Temple's bound with a proved gap for a 15-site piece of the square lattice in the Hubbard model

The sites, with one orbital each, lie on a square grid:

 1   2
 3   4   5
 6   7   8   9
        10  11  12  13
                14  15

The 19 nearest-neighbour bonds are 1–2, 3–4–5, 6–7–8–9, 10–11–12–13, 14–15, 1–3, 2–4, 3–6, 4–7, 5–8, 8–10, 9–11, 12–14 and 13–15. The Hamiltonian is H = −t Σ hᵢⱼ + U Σ nᵢ↑nᵢ↓, where hᵢⱼ = Σσ (c†ᵢσ cⱼσ + h.c.) hops along a bond. Here t = 1 and U = 4, so energies are in units of t.

With five electrons and total spin 1/2, this finite lattice model has 27,300 multiplets, with energies E₀ ≤ E₁ ≤ …. We bound E₀ from both sides, using only products of the Hamiltonian with vectors.

Bounds are rounded outwards: lower ones (including Temple's ρ) down, and upper ones (the mean energies) up. Differences and percentages come from the printed numbers.

Temple's inequality says that a state with mean energy m and variance σ² gives E₀ ≥ m − σ²/(ρ − m), provided that m < ρ ≤ E₁. It follows from ⟨(H − E₀)(H − ρ)⟩ ≥ 0. A Ritz value for E₁ is an upper bound, so it can't serve as ρ. But the repulsion is positive, so no level Eⱼ falls as U grows, and at U = 0 all are known. The one-electron levels are ±2.79573, ±2.30814, ±1.90273, ±1.14811, ±0.90533, ±0.31343 and 0 (three times). Listing their occupations from the lowest up, the free doublets begin:

level | occupations | energy
E₀ | 221 | −12.11047
E₁ | 212 | −11.70506
E₂ | 2201 | −11.35585
E₃ | 122 | −11.21747
E₄ | 22001 | −11.11307
E₅–E₆ | 2111 | −10.95044
E₇–E₈ | 21101 | −10.70766

The free E₁ gives ρ = −11.706, but at U = 4 the best trial state has m = −11.047087, which is above it. So start from E₇ ≥ −10.708 and raise U in steps, with the start and the steps planned from the numerical low spectrum up to the final U. Eⱼ ≥ x means that at most j levels lie below x, so finding i of them in a window under x leaves at most j − i below the window, there and at all larger U. Residuals verify each value to 10⁻⁴ (0.8 s in all, without the planning).

U | known | eigenvalues found below that | conclusion
0.5 | E₇ ≥ −10.708 | −10.7253, −10.7462 | E₅ ≥ −10.747
0.95 | E₅ ≥ −10.747 | −10.7650, −10.8483 | E₃ ≥ −10.849
1.4 | E₃ ≥ −10.849 | −10.8658 | E₂ ≥ −10.866
2.8 | E₂ ≥ −10.866 | −10.8833 | E₁ ≥ −10.884

So ρ = −10.884 is valid at U = 4, whereas such a chain from E₄ or E₅ is estimated to end near −11.14 or −11.09. The trial states are Lanczos vectors grown from the free ground doublet, which has Σ⟨nᵢ↑nᵢ↓⟩ = 2×0.010 + 0.011 + 0.037 + 0.069 + 0.008 + 0.027 + 2×0.063 + 2×0.019 + 0.046 + 2×0.022 + 0.015 = 0.441, and so m ≈ −12.11047 + 4×0.441. The tridiagonal matrix begins with −10.35, −1.96, 1.08, 2.30, −0.03 on its diagonal and 2.32, 3.34, 6.55, 4.71 beside it. Lehmann's bound is Temple's for the vector of the same Krylov space that makes it highest. Widths are shares of the 0.701 that m gains in all.

Lanczos steps | m ≥ E₀ | σ² | ρ − m | Temple | width | Lehmann | width
0 | −10.346 | 5.37 | −0.538 | no bound | – | no bound | –
1 | −10.9435 | 0.697 | 0.0595 | −22.7 | 1677% | −22.1 | 1592%
2 | −11.0069 | 0.245 | 0.1229 | −13.01 | 286% | −12.51 | 214%
3 | −11.032 | 0.0601 | 0.148 | −11.44 | 58% | −11.34 | 44%
4 | −11.039 | 0.0285 | 0.155 | −11.23 | 27% | −11.16 | 17%
6 | −11.0448 | 0.00720 | 0.1608 | −11.090 | 6.4% | −11.068 | 3.3%
8 | −11.04617 | 0.00225 | 0.16217 | −11.061 | 2.1% | −11.0522 | 0.86%
10 | −11.0466 | 0.000933 | 0.1626 | −11.0524 | 0.83% | −11.0487 | 0.30%
12 | −11.04683 | 0.000683 | 0.16283 | −11.0511 | 0.61% | −11.04779 | 0.14%
15 | −11.04702 | 0.000232 | 0.16302 | −11.0485 | 0.21% | −11.04736 | 0.049%
20 | −11.047087 | 0.0000156 | 0.163087 | −11.047183 | 0.014% | −11.047122 | 0.0050%

Taking E₀ ≈ −11.047087, after three steps the upper bound is off by 0.015 and Temple's by 0.39. The inequality allows the admixed states to sit at ρ, 0.163 above E₀, while their typical excitation energy σ²/(m − E₀) is 0.0601/0.015 ≈ 4.0. The numerical E₁ ≈ −10.689 in place of ρ would narrow Temple's last bracket by a factor of 2.20. Temple's last bound is −11.047183, and Lehmann's best gives −11.047122 ≤ E₀ ≤ −11.047087. This doublet is nondegenerate, with the next at least 0.163087 higher.